The ground-state spin of Fe₈ as a sulfide-bridged doubly bridged double cubane

Sites 1, 2 are Fe²⁺ (s = 2); sites 3…8 are Fe³⁺ (s = 5/2). H = Σ J Sᵢ·Sⱼ over 14 bonds (model values, cm⁻¹):
J = 300 on 3–4, 5–6, 5–7, 5–8, 6–7, 6–8, 7–8
J = 250 on 1–3, 1–4, 2–3, 2–4, 3–6, 4–5
J = 150 on 1–2
Without diagonalizing, which total spin from 0 to 19 has the least energy E(S)? M is the total Sᶻ.

Bounds are rounded outwards (lower ones down, upper ones up). Differences and the percentage come from the printed bounds.

Lieb–Mattis fails on the loop 1–2–3–1, with its 3 antiferromagnetic bonds. A best collinear state turns 3, 4, 7, 8 down and frustrates 1–2, 3–4, 5–6, 7–8, for an energy −21850 + 2×6225 = −9400 and |M| = 1.

S(A) sums the spins on the sites A, and a ⊗ b → c gives the sizes of two spins and of their sum. In a coupled state Sᵢ acts as gᵢS(A) (projection theorem), with g = 1 at first. Joining A to B adds the energy K times the product S(A)·S(B), where K = Σ J gᵢgⱼ over the bonds between them:
  Align S(3,5) to 5: g = 1/2.
  Align S(4,6) to 5: g = 1/2.
  S₁ with S₂, 2 ⊗ 2 → 0: product (0 − 6 − 6)/2 = −6, K = 150, energy −900.
  S₇ with S₈, 5/2 ⊗ 5/2 → 0: product (0 − 8.75 − 8.75)/2 = −8.75, K = 300, energy −2625.
  S(3,5) with S(4,6), 5 ⊗ 5 → 0: product (0 − 30 − 30)/2 = −30, K = 2×300×(1/2)×(1/2) + 2×250×(1/2)×(1/2) = 275, energy −8250.
So min E ≤ −900 − 2625 − 8250 = −11775, with S = 0. A matrix-product state certifies E(0) ≤ −12075. Any sector with a lower bound above that is out.

Split H − 750M into solvable pieces, whose minima add up to a lower bound. M′ is a piece's own M:
  −100 S₁·S₂ is least at 2 ⊗ 2 → 4: 100×(−4) = −400
  225 S₃·S₆ is least at 5/2 ⊗ 5/2 → 0: 225×(−8.75) = −1968.75; likewise S₄·S₅
  25 S₃·S(4,6) is least at 5/2 ⊗ 5 → 5/2: 25×(−15) = −375; likewise S₄·S(3,5)
  125 S(1,2,3,4)² − 750M′ is least at spin 2: 125×6 − 750×2 = −750
  150 S(5,6,7,8)² − 750M′ is least at spin 2: 150×6 − 750×2 = −600
Bonds in several pieces get their full J: 250 − 100 = 150 on 1–2; 250 + 2×25 = 300 on 3–4; 225 + 25 = 250 on 3–6 (and bonds equivalent by symmetry). The pieces' fields total 750 on every site. Subtract the squares' s(s+1) terms, 8937.5. The sum is −400 − 2×1968.75 − 2×375 − 750 − 600 − 8937.5 = −15375, so at M = S, E(S) ≥ −15375 + 750S. That reaches −12075 at S ≈ 4.40, and excludes S ≥ 5.

A moment bound minimizes ⟨H⟩ requiring only ⟨O†O⟩ ≥ 0 for spin polynomials O of a given degree (at degree 3, scalars and vectors on connected sites), and that S² acts as S(S+1) in the moments used. Optimality adds two facts about a sector's lowest state: ⟨[H, Sᵢ·Sⱼ×Sₖ]⟩ = 0, and ⟨[O, [H, O]]⟩ ≥ 0 for O = Σ c Sᵢ·Sⱼ. Certified bounds on E(S) (costs are for S = 0), with a dash where one wasn't run:
S | multiplets | degree 1 (11 moments, <0.1 s) ≥ | degree 2 (117, <0.1 s) ≥ | + optimality (117, 0.1 s) ≥ | + degree 3 (514, 1 s) ≥ | trial ≤
0 | 2085 | −13801 | −12263 | −12211 | −12080 | −12075
1 | 6005 | −13824 | −12258 | −12195 | −12045 | −12032
2 | 9225 | −13651 | −12089 | −12024 | – | –
3 | 11,425 | −13325 | −11758 | – | – | –
4 | 12,460 | −12848 | −11265 | – | – | –
The spins not listed are already excluded.

Degree 1 removes none; degree 2 removes S = 3 and 4; optimality removes S = 2; degree 3 removes S = 1. E(0) is enclosed to 5 cm⁻¹ (0.041% of 12075). So the ground state has S = 0, and not the collinear 1. The lowest level of another spin lies between −12045 + 12075 = 30 and −12032 + 12080 = 48 cm⁻¹ higher.

Uncertified, symmetrized ⟨Sᵢ·Sⱼ⟩ at S = 0 in the last relaxation (trial state in brackets), for one bond of each symmetry class: 3.98 (4.00) on 1–2, −4.71 (−4.73) on 1–3, 1.51 (1.59) on 3–4, −7.19 (−7.21) on 3–6, 1.64 (1.59) on 5–6, −4.77 (−4.73) on 5–7, 1.35 (1.25) on 7–8.